Building the Kantorovich potential of four electrons on 8 sites of a face-centred cubic lattice

A finite lattice model has four electrons, at most one per site. With coordinates in units of 1/√2, the sites are A (1,0,0), B (0,1,0), C (2,1,0), D (3,2,0), E (2,0,1), F (1,1,1), G (2,2,1), H (2,1,2). The softened Coulomb pair energy 300/√(r² + 9) is rounded to w = 95, 90, 87, 83, 80 at squared distances r² = 1, 2, 3, 4, 5. The mean occupations are ρ = A 0.35, B 0.8, C 0.75, D 0.75, E 0.25, F 0.55, G 0.3, H 0.25. A plan is a mixture of configurations (lists of occupied sites) with these means, and V is the least mean repulsion of any plan. No quantum state with these occupations has less.

The pair energies are
   B  C  D  E  F  G  H
A 95 95 83 95 95 87 87
B    90 80 87 95 87 83
C       95 95 95 95 90
D          87 87 95 87
E             95 90 95
F                95 95
G                   95

Given any potential u on the sites, call a configuration's repulsion minus its sum of u its net energy. If c is the lowest of the 70 net energies, averaging gives V ≥ c + Σ u_i ρ_i. Start from the Hartree potential Σ_{j≠i} w_ij ρ_j, rounded: u = A 333, B 282, C 304, D 284, E 342, F 322, G 341, H 334. The lowest is AEGH, with c = 549 − 333 − 342 − 341 − 334 = −801, so V ≥ −801 + 1231.55 = 430.55.

If every lowest configuration has at most k electrons in a set S, but ρ(S) > k, raising u on S by δ gains δ(ρ(S) − k), until a fuller configuration ties. Each step scans many sets for an S with a large gain. It lists the configurations that are lowest, then one that ties with them soonest and its present net energy.
1. S = BCD has ρ = 2.3 but gets none from AEGH. ACEG has 1 there, at 557 − 333 − 304 − 342 − 341 = −763, so δ = 38. Now u = (333, 320, 342, 322, 342, 322, 341, 334), c = −801, V ≥ 517.95.
2. S = F has ρ = 0.55 but gets none from ACEG, ACGH, ADEG, AEGH, BCEG. CEFG has 1 there, at 565 − 342 − 342 − 322 − 341 = −782, so δ = 19. Now u = (333, 320, 342, 322, 342, 341, 341, 334), c = −801, V ≥ 528.4.
3. S = ABCDF has ρ = 3.2 but gets at most 2 from ACEG, ACGH, ADEG, AEGH, BCEG, CEFG. ADEF has 3 there, at 542 − 333 − 322 − 342 − 341 = −796, so δ = 5. Now u = (338, 325, 347, 327, 342, 346, 341, 334), c = −811, V ≥ 534.4.
4. S = BCDF has ρ = 2.85 but gets at most 2 from ACEG, ACGH, ADEF, ADEG, ADFH, BCEG, CEFG. BDEF has 3 there, at 531 − 325 − 327 − 342 − 346 = −809, so δ = 2. Now u = (338, 327, 349, 329, 342, 348, 341, 334), c = −815, V ≥ 536.1.
5. S = ABCD has ρ = 2.65 but gets at most 2 from ADEF, ADFH, BCEG, BDEF, CEFG. ACDF has 3 there, at 550 − 338 − 349 − 329 − 348 = −814, so δ = 1. Now u = (339, 328, 350, 330, 342, 348, 341, 334), c = −817, V ≥ 536.75.
6. S = BCDFG has ρ = 3.15 but gets at most 3 from ACDF, ADEF, ADFH, BCDH, BCEG, BDEF. BCDF has 4 there, at 542 − 328 − 350 − 330 − 348 = −814, so δ = 3. Now u = (339, 331, 353, 333, 342, 351, 344, 334), c = −826, V ≥ 537.2.
7. S = AB has ρ = 1.15 but gets 1 from ACDF, BCDF, BCDH, BCEG, BDEF. ABDH has 2 there, at 515 − 339 − 331 − 333 − 334 = −822, so δ = 4. Now u = (343, 335, 353, 333, 342, 351, 344, 334), c = −830, V ≥ 537.8.
8. S = FGH has ρ = 1.1 but gets 1 from ABDH, ACDF, BCDF, BCDH, BCEG, BDEF. ACFG has 2 there, at 562 − 343 − 353 − 351 − 344 = −829, so δ = 1. Now u = (343, 335, 353, 333, 342, 352, 345, 335), c = −831, V ≥ 537.9.

The lowest configurations can now be mixed into ρ, and such a plan attains the bound:
probability | configuration | repulsion | sum of u
0.3 | BCDF | 90 + 80 + 95 + 95 + 95 + 87 = 542 | 1373
0.2 | BCEG | 90 + 87 + 87 + 95 + 95 + 90 = 544 | 1375
0.15 | ABDH | 95 + 83 + 87 + 80 + 83 + 87 = 515 | 1346
0.1 | ACDF | 95 + 83 + 95 + 95 + 95 + 87 = 550 | 1381
0.1 | BCDH | 90 + 80 + 83 + 95 + 90 + 87 = 525 | 1356
0.05 | ACFG | 95 + 95 + 87 + 95 + 95 + 95 = 562 | 1393
0.05 | ADFG | 83 + 95 + 87 + 87 + 95 + 95 = 542 | 1373
0.05 | BDEF | 80 + 87 + 95 + 87 + 87 + 95 = 531 | 1362
Hence V = 0.3·542 + 0.2·544 + 0.15·515 + 0.1·550 + 0.1·525 + 0.05·562 + 0.05·542 + 0.05·531 = 537.9, which is 77.64 below the mean field, Σ_{i<j} w_ij ρ_i ρ_j = 615.54. Relative to that 77.64, the gap was 138% initially, 12% after step 2, 2.3% after step 4, 0.90% after step 6 and 0.13% after step 7.